Levels of a spiked oscillator, bounded by its classical partition function

In the continuum in three dimensions, H = −∇² + V(r) (ħ = 1, mass ½), with V(r) = r² + 10/r³. Bound the lowest level E for ℓ = 0, 1, 2, 3, 4, 5 and 9, from integrals of the Boltzmann factor e^(−tV). Errors, in brackets, are relative to the kinetic energy.

Bounds are rounded outwards (lower ones down, upper ones up). Errors come from the printed numbers, unless stated otherwise.

Dividing out r^ℓ makes each of these levels a ground state in D = 3 + 2ℓ dimensions. There the classical partition function is Z = cJ/t^(D/2), with J = ∫r^(D−1) e^(−tV) dr and c = 2^(1−D)/Γ(D/2). Golden–Thompson gives e^(−tE) ≤ Z for every t (Symanzik's bound). One can instead bound the kinetic energy by the density's entropy (log-Sobolev), and then use Gibbs' variational principle. That raises the bound to E ≥ (D ln(e/2) − ln Z)/t, which is exact for an oscillator. For comparison, Hardy's inequality gives E ≥ min[V + 0.25(D − 2)²/r²]. From above, ψ = e^(−tV/2) has the energy ⟨V⟩ + 0.25t²⟨V′²⟩, where V′ = 2r − 30/r⁴. Integrals are enclosed in interval arithmetic, and errors are measured from the middle of a validated node count's interval.

For ℓ = 0, D = 3, c = 1/(2√π) and 7.245 < E < 7.246, with a kinetic energy near 1.20.
- Hardy's inequality gives the minimum of V + 0.25/r², at r ≈ 1.7, so E ≥ 5 (187%).
- Symanzik, at t = 2.4: J ≈ 0.00001200 and ln Z ≈ −13.909, so E ≥ 5.79 (121%).
- Log-Sobolev, at t = 1.6: J ≈ 0.0007814, so tE is at least about 0.921 + 9.125, and E ≥ 6.27 (81%). Numerically, Gibbs' step causes 36% of the unrounded error.
- The trial state, at t = 0.61: ⟨V⟩ ≈ 6.124 and ⟨V′²⟩ ≈ 14.973, so E ≤ 7.52 (23%).

The log-Sobolev bound in the other sectors:
ℓ | c | t | J | ln Z | lower
1 | 1/(12√π) | 1.4 | 0.008274 | −8.693 | 7.30 (31%)
2 | 1/(120√π) | 1.3 | 0.05917 | −9.105 | 8.65 (11%)
3 | 1/(1680√π) | 1.2 | 0.5024 | −9.508 | 10.22 (3.8%)
4 | 1/(30240√π) | 1.1 | 5.2653 | −9.7524 | 11.934 (1.4%)
5 | 1/(665280√π) | 1.08 | 38.062 | −10.8414 | 13.731 (0.59%)
9 | 1/(670442572800√π) | 1.02 | 322555 | −15.32747 | 21.3444 (0.037%)

The other two lower bounds, the trial state's upper bound, and the true level with its uncertified kinetic energy:
ℓ | Hardy | Symanzik | trial state | E between | ⟨T⟩
1 | 5.64 (125%) | 6.41 (82%) | 8.19 (20%) | 7.846 and 7.847 | 1.76
2 | 6.79 (80%) | 7.25 (63%) | 9.26 (12%) | 8.936 and 8.937 | 2.68
3 | 8.26 (56%) | 8.26 (56%) | 10.61 (6.5%) | 10.364 and 10.365 | 3.77
4 | 9.93 (42%) | 9.40 (53%) | 12.17 (3.4%) | 12.0027 and 12.0028 | 4.89
5 | 11.72 (34%) | 10.61 (53%) | 13.867 (1.7%) | 13.7666 and 13.7667 | 6.00
9 | 19.3 (20%) | 15.9 (53%) | 21.361 (0.13%) | 21.34814 and 21.34815 | 10.2

Hardy beats Symanzik for ℓ = 4, 5 and 9, but never beats log-Sobolev here.